A particle in a wavy disc with the harmonics 1, 2 and 5

A hard wall follows (0.6ρ cos t, ρ sin t), with ρ = 1 + 0.2 cos t + 0.1 cos 2t + 0.05 cos 5t. Bound the lowest eigenvalue λ of the continuum −∇² inside.

Bounds, including those on the sums u and v, are rounded outwards (lower ones down, upper ones up). Percentages come from the printed bounds.

The area is 0.61575π, so Faber–Krahn gives λ ≥ 9.392. In polar coordinates, these two sums solve −∇²ψ = k²ψ exactly, for k = 3.08 and 3.23:

u = J₀(3.08r) + 0.53 J₁(3.08r) cos θ − 0.49 J₂(3.08r) cos 2θ + 0.08 J₃(3.08r) cos 3θ − 0.27 J₄(3.08r) cos 4θ + 2.4 J₅(3.08r) cos 5θ
v = J₀(3.23r) + 0.52 J₁(3.23r) cos θ − 0.38 J₂(3.23r) cos 2θ + 0.16 J₃(3.23r) cos 3θ − 0.78 J₄(3.23r) cos 4θ + 2.5 J₅(3.23r) cos 5θ

Along the part of the wall that symmetry doesn't repeat, with each term rounded to three decimals and left out if that gives zero:

t | r, θ | u on the wall | v on the wall
0° | 0.810, 0.0° | −0.046 + 0.264 − 0.218 + 0.017 − 0.020 + 0.046 = 0.043 | −0.104 + 0.242 − 0.175 + 0.038 − 0.067 + 0.060 = −0.006
15° | 0.821, 24.1° | −0.062 + 0.237 − 0.147 + 0.005 + 0.002 − 0.025 = 0.010 | −0.120 + 0.217 − 0.118 + 0.012 + 0.008 − 0.032 = −0.033
30° | 0.851, 43.9° | −0.106 + 0.178 − 0.009 − 0.013 + 0.023 − 0.045 = 0.028 | −0.163 + 0.160 − 0.007 − 0.028 + 0.078 − 0.057 = −0.017
45° | 0.912, 59.0° | −0.189 + 0.111 + 0.110 − 0.022 + 0.016 + 0.033 = 0.059 | −0.241 + 0.096 + 0.087 − 0.048 + 0.054 + 0.042 = −0.010
60° | 0.985, 70.9° | −0.272 + 0.057 + 0.187 − 0.021 − 0.009 + 0.108 = 0.050 | −0.316 + 0.046 + 0.145 − 0.046 − 0.029 + 0.137 = −0.063
75° | 0.991, 80.9° | −0.278 + 0.027 + 0.226 − 0.012 − 0.030 + 0.080 = 0.013 | −0.321 + 0.021 + 0.174 − 0.025 − 0.100 + 0.101 = −0.150
90° | 0.900, 90.0° | −0.173 + 0.233 − 0.028 = 0.032 | −0.227 + 0.184 − 0.094 = −0.137
105° | 0.796, 99.1° | −0.024 − 0.043 + 0.204 + 0.008 − 0.015 − 0.031 = 0.099 | −0.083 − 0.040 + 0.164 + 0.017 − 0.051 − 0.039 = −0.032
120° | 0.756, 109.1° | 0.040 − 0.093 + 0.161 + 0.012 − 0.004 − 0.034 = 0.082 | −0.019 − 0.087 + 0.131 + 0.028 − 0.012 − 0.044 = −0.003
135° | 0.737, 121.0° | 0.072 − 0.149 + 0.094 + 0.014 + 0.008 − 0.013 = 0.026 | 0.012 − 0.140 + 0.077 + 0.031 + 0.027 − 0.017 = −0.010
150° | 0.663, 136.1° | 0.199 − 0.219 − 0.007 + 0.007 + 0.010 + 0.014 = 0.004 | 0.142 − 0.211 − 0.006 + 0.016 + 0.034 + 0.019 = −0.006
165° | 0.559, 155.9° | 0.386 − 0.280 − 0.094 − 0.002 + 0.001 + 0.004 = 0.015 | 0.337 − 0.276 − 0.078 − 0.005 + 0.002 + 0.005 = −0.015
180° | 0.510, 180.0° | 0.472 − 0.300 − 0.122 − 0.006 − 0.004 − 0.005 = 0.035 | 0.428 − 0.299 − 0.102 − 0.013 − 0.013 − 0.007 = −0.006

A fine grid with a bound on the second derivative proves u ≥ 0.0034 and v ≤ −0.0024 on the whole wall. As v(0) = 1, a nodal domain of v lies inside, so λ ≤ 3.23² = 10.4329. If u were negative somewhere inside, that nodal domain would have the level 3.08², and so by Faber–Krahn an area of at least 0.6096π. For r ≤ 0.1, |Jₘ(x)| ≤ (x/2)ᵐ/m! gives u ≥ J₀(0.308) − 0.088 > 0. The remaining area 0.60575π is too small. So u is positive, and by Barta λ ≥ 3.08² = 9.4864. Linear programs for the coefficients, which must leave a margin for the gaps in the grid, give:

highest order | lower | upper | gap/upper | time
0 | 5.7 | 22.3 | 74% | 0.2 s
1 | 6.5 | 12.7 | 49% | 0.3 s
2 | 9.1 | 10.8 | 16% | 0.2 s
4 | 9.2 | 10.7 | 14% | 0.3 s
7 | 9.88 | 10.13 | 2.5% | 0.5 s
11 | 9.94 | 10.08 | 1.4% | 0.7 s
17 | 9.981 | 10.039 | 0.58% | 1.1 s

The best lower bound, 9.981, beats Faber–Krahn by 6.3%.